Eleven strictly correlated electrons in a dome-shaped dot

In the continuous plane, eleven electrons have a density ρ ∝ (1 − r²/4) for r < 2. Pairs at distance d repel with w = 1/d. V is the least mean repulsion of any plan, a joint distribution of the 11 positions with density ρ.

Bounds on V and on integrals are rounded outwards (lower ones down, upper ones up), and percentages come from the printed numbers unless stated otherwise. The tangent's constant term is rounded down.

For a closed-form bound, project each position stereographically to a unit vector X in three dimensions, with r = 0.94 on the equator. Then 1/d = cc′/|X − X′| for c² = 1.88/(0.8836 + r²). By its tangent in |X − X′|² near 1.5², 1/|X − X′| is at least 0.7037 + 0.2963 X·X′. The pair sums are squares of Σc and ΣcX less self-terms, and a mean square is at least the squared mean. With ∫ρc ≥ 10.86, ∫ρc² ≤ 11.25 and |∫ρcX| ≥ 0.56, this gives V ≥ ½[0.7037(10.86² − 11.25) + 0.2963(0.56² − 11.25)] ≥ 35.9.

Upper bounds. The mean number N(r) within r is 1, 2, … at r = 0.431, 0.618, 0.767, 0.900, 1.02, 1.14, 1.26, 1.38, 1.51, 1.67. Cut ρ into 2200 thin annuli of equal weight, deal them into 200 equally likely configurations, optimize each one's angles and rotate it at random. Placing electrons at N(r) = t, 1 + t, 2 + t, … for 0 < t < 1 gives V ≤ 40.516, the zigzag t, 2 − t, 2 + t, 4 − t, 4 + t, … gives 40.427, and annealing the deal gives 40.386 (8 s).

Lower bounds. Suppose w ≥ g = u(r) + u(r′) + Σ_{l≤L} K_l(r, r′) cos lθ at all radii and mutual angles θ, where each kernel K_l is positive semidefinite. Summed over all pairs and self-pairs, its term is a sum of squared multipole moments, which average at least those of ρ (zero for l > 0). So V ≥ 10∫ρu + ½∬ρρK₀ − ½Σ∫ρK_l(r, r). A semidefinite program finds g in 20 radial splines, and interval arithmetic checks it everywhere, lowering it slightly where needed. Gaps to the best plan are relative to its repulsion:
L | unknowns | V ≥ | gap | time | g at r = r′ = 1.1
0 | 210 | 28.346 | 30% | 4 s | 0.455
1 | 420 | 36.065 | 11% | 5 s | 0.639 + 0.264 cos θ
2 | 630 | 38.804 | 3.9% | 5 s | 0.746 + 0.418 cos θ + 0.126 cos 2θ
3 | 840 | 39.872 | 1.3% | 6 s | 0.818 + 0.529 cos θ + 0.210 cos 2θ + 0.069 cos 3θ
4 | 1050 | 40.241 | 0.36% | 7 s | 0.863 + 0.599 cos θ + 0.268 cos 2θ + 0.111 cos 3θ + 0.033 cos 4θ
6 | 1470 | 40.348 | 0.094% | 12 s | 0.899 + 0.657 cos θ + 0.315 cos 2θ + 0.148 cos 3θ + 0.062 cos 4θ + 0.020 cos 5θ + 0.003 cos 6θ
8 | 1890 | 40.349 | 0.092% | 19 s | 0.899 + 0.657 cos θ + 0.315 cos 2θ + 0.148 cos 3θ + 0.061 cos 4θ + 0.019 cos 5θ + 0.003 cos 6θ
Terms of g under 0.0005 in size are left out.

So 40.349 ≤ V ≤ 40.386. What follows is uncertified. In the best plan, multipole fluctuations account for 4% of the unrounded gap (l = 0), 9% (l = 1), 6% (l = 2), 5% (l = 3), 4% (l = 4), 3% (l = 5) and 7% (l = 6). The rest is any other l, w − g on the plan's pairs, and discretization.

The bound's derivative approximates the Kantorovich potential v = δV/δρ; a trap −v would balance the repulsion. The last three columns are averages over the best plan, for an electron at r and for the count within r:
r | N(r) | ρ | v − v(1.9) | r² × outward force | distance to nearest neighbour | count's variance
0.19 | 0.20 | 1.7 | 5.23 | 0.03 | 0.79 | 0.16
0.33 | 0.59 | 1.7 | 5.06 | 0.16 | 0.82 | 0.24
0.57 | 1.71 | 1.6 | 4.59 | 0.79 | 0.81 | 0.43
0.74 | 2.81 | 1.5 | 4.13 | 1.70 | 0.79 | 0.39
0.88 | 3.85 | 1.4 | 3.66 | 2.68 | 0.80 | 0.48
1 | 4.81 | 1.3 | 3.21 | 3.87 | 0.83 | 0.72
1.1 | 5.65 | 1.2 | 2.82 | 4.89 | 0.86 | 0.43
1.3 | 7.33 | 1.0 | 2.01 | 6.66 | 0.91 | 0.50
1.4 | 8.14 | 0.89 | 1.63 | 7.37 | 0.93 | 0.86
1.6 | 9.57 | 0.63 | 0.912 | 8.59 | 0.97 | 0.69
1.8 | 10.60 | 0.33 | 0.286 | 9.44 | 1.1 | 0.24
1.9 | 10.90 | 0.17 | 0 | 9.80 | 1.2 | 0.09

How closely the rounded series for g follow w at r = r′ = 1.1:
θ | w | L = 1 | L = 2 | L = 4 | L = 8
15° | 3.482 | 0.894 | 1.259 | 1.769 | 1.946
30° | 1.756 | 0.868 | 1.171 | 1.499 | 1.576
45° | 1.188 | 0.826 | 1.042 | 1.175 | 1.184
60° | 0.909 | 0.771 | 0.892 | 0.901 | 0.904
75° | 0.747 | 0.707 | 0.745 | 0.724 | 0.740
90° | 0.643 | 0.639 | 0.620 | 0.628 | 0.642
105° | 0.573 | 0.571 | 0.529 | 0.571 | 0.573
120° | 0.525 | 0.507 | 0.474 | 0.524 | 0.524
150° | 0.471 | 0.410 | 0.447 | 0.462 | 0.470
180° | 0.455 | 0.375 | 0.454 | 0.454 | 0.454

Each program's dual is a relaxed pair distribution. In any plan 11 + 2⟨Σ_{i<j} cos lθ⟩ is a mean square, but these distributions need to keep it nonnegative only for l ≤ L:
l | L = 1 | L = 2 | L = 4 | L = 8 | plan
1 | 0.4 | 0.1 | 0.1 | 0.2 | 0.1
2 | −94 | 1.6 | 0.2 | 0.2 | 0.2
3 | 41 | −83 | 4 | 2.4 | 1.7
4 | 102 | 49 | 4 | 7 | 7
5 | −32 | 19 | −45 | 0.9 | 1.1
6 | −62 | 80 | 66 | 1.6 | 1.0

Some of the plan's configurations, as radii and angles from the outermost, with their repulsion before rounding:
1.6 at 0°, 1.6 at 156°, 1.5 at 78°, 1.5 at 289°, 1.4 at 225°, 0.90 at 38°, 0.90 at 117°, 0.80 at 329°, 0.77 at 185°, 0.68 at 258°, 0.14 at 72°: repulsion 40.1
1.8 at 0°, 1.6 at 171°, 1.5 at 288°, 1.3 at 230°, 1.2 at 81°, 1.0 at 127°, 0.96 at 34°, 0.86 at 333°, 0.69 at 186°, 0.59 at 268°, 0.24 at 74°: repulsion 40.3
1.9 at 0°, 1.6 at 178°, 1.4 at 287°, 1.2 at 83°, 1.2 at 233°, 1.1 at 130°, 1.0 at 35°, 0.89 at 336°, 0.63 at 184°, 0.54 at 275°, 0.30 at 74°: repulsion 40.3
1.8 at 0°, 1.6 at 171°, 1.3 at 60°, 1.3 at 266°, 1.2 at 116°, 1.1 at 219°, 1.1 at 314°, 0.77 at 9°, 0.65 at 166°, 0.52 at 81°, 0.36 at 272°: repulsion 40.5
1.6 at 0°, 1.6 at 141°, 1.4 at 271°, 1.3 at 221°, 1.2 at 95°, 1.1 at 48°, 1.0 at 315°, 0.94 at 179°, 0.52 at 6°, 0.50 at 252°, 0.41 at 121°: repulsion 41.0